Glauber dynamics of the Ising antiferromagnet in a field on the cubic lattice

Every site of the cubic lattice (each site has 6 neighbours) has a spin + or −. A configuration's weight has a factor 4/5 per bond with equal spins and 5 per +. At rate 1 each site is redrawn given the rest. Bound the generator's least nonzero decay rate Δ, for all large periodic systems whose sides are multiples of 6 cells.

All bounds and ranges are rounded outwards (lower limits down, upper ones up). The percentage width comes from the printed bounds.

Dobrushin's bound. A one-site difference between two coupled copies heals at rate 1. It spreads to a neighbour no faster than its influence, the total variation by which it changes that neighbour's law. So Δ ≥ 1 − Σ influence. Throughout, outside neighbours are treated as independent, even if shared or adjacent, which only adds cases. A site's law, as one neighbour (the partner) changes, with one row for each value of its odds:
other neighbours | odds +:− without the partner | P(+) if the partner is +, − | influence (decimals rounded up)
+++++ | 1024:625 | 4096/7221, 256/381 | 0.1047
++++− | 64:25 | 256/381, 16/21 | 80/889
+++−− | 4:1 | 16/21, 5/6 | 1/14
++−−− | 25:4 | 5/6, 125/141 | 5/94
+−−−− | 625:64 | 125/141, 3125/3381 | 0.0378
−−−−− | 15625:1024 | 3125/3381, 78125/82221 | 0.0260
With the largest influences rounded up, 1 − (6·0.1047) gives Δ ≥ 0.3718.

Pairs. Minus the generator is a sum H of projectors hₓ = 1 − (conditional average over site x), which commute unless adjacent, so H² ≥ H + Σ{h,h′} over bonds. Also {h,h′} ≥ −c(h + h′), with c the two sites' maximal correlation given the rest. The largest distinct values:
their odds without each other | joint weights | c²
1024:625, 1024:625 | [[1048576,800000], [800000,390625]] | 0.01096
So the largest c equals the largest influence, and this gains nothing on Dobrushin.

The coefficient of h may depend on the other sites, which h leaves alone. An exact check shows {h,h′} + ah + a′h′ ≥ 0 with these a, listed by the site's odds without its partner, for partner +, −:
1024:625 → 0.09, 0.14; 15625:1024 → 0.03, 0.09; 64:25 → 0.08, 0.14; 625:64 → 0.04, 0.1; 4:1 → 0.06, 0.13; 25:4 → 0.05, 0.12
Over its bonds, a site's a add up to 6·0.09 = 0.54 amid ++++++; 0.14 + 5·0.08 = 0.54 amid +++++−; 2·0.14 + 4·0.06 = 0.52 amid ++++−−; 3·0.13 + 3·0.05 = 0.54 amid +++−−−; 2·0.04 + 4·0.12 = 0.56 amid ++−−−−; 0.03 + 5·0.1 = 0.53 amid +−−−−−; 6·0.09 = 0.54 amid −−−−−−. The largest possible sum is 0.56, so Δ ≥ 0.44.

Clusters. A semidefinite program shares the products in H² among the bonds and the connected sets of k sites, so that each set's Σb{h,h′} + Σah is ≥ 0 for every boundary. Then Δ ≥ 1 − Σa, summed over the sets that contain a site.
k | shapes | boundary cases | Δ ≥ (each a constant) | Δ ≥ (each a depends on the neighbours) | unknowns in the latter | seconds
2 | 1 | 21 | 0.3719 | 0.490 | 12 | 0.02
3 | 1 | 126 | 0.389 | 0.495 | 41 | 0.2
4 | 3 | 830 | 0.409 | 0.497 | 95 | 6
Without the positive products of non-neighbours, k = 4 gives 0.494.

Upper bound. Δ ≤ ⟨H²⟩/⟨H⟩ for any test function. Take Σεₓuₓ, with u = 1, −1 on +, − and ε alternating in sign. With dₓ = hₓuₓ, the ratio is 1 + 2Σ_bonds Re(ε*ε′)⟨dd′⟩/Σ_sites |ε|²⟨d²⟩. Each average lies between its extremes over all boundary conditions of a surrounding patch:
patch | ⟨d²⟩ | ⟨dd′⟩ | Δ ≤
12 sites (0.02 s) | 0.66 to 0.91 | 0.0507 to 0.0868 | 0.666
14 sites (0.03 s) | 0.666 to 0.895 | 0.0512 to 0.0853 | 0.657
20 sites (0.8 s) | 0.68 to 0.842 | 0.0526 to 0.0802 | 0.626
Per cell, the last is 1 + (−6·0.0526)/(0.842). So 0.497 ≤ Δ ≤ 0.626, a width of 21% of the upper bound.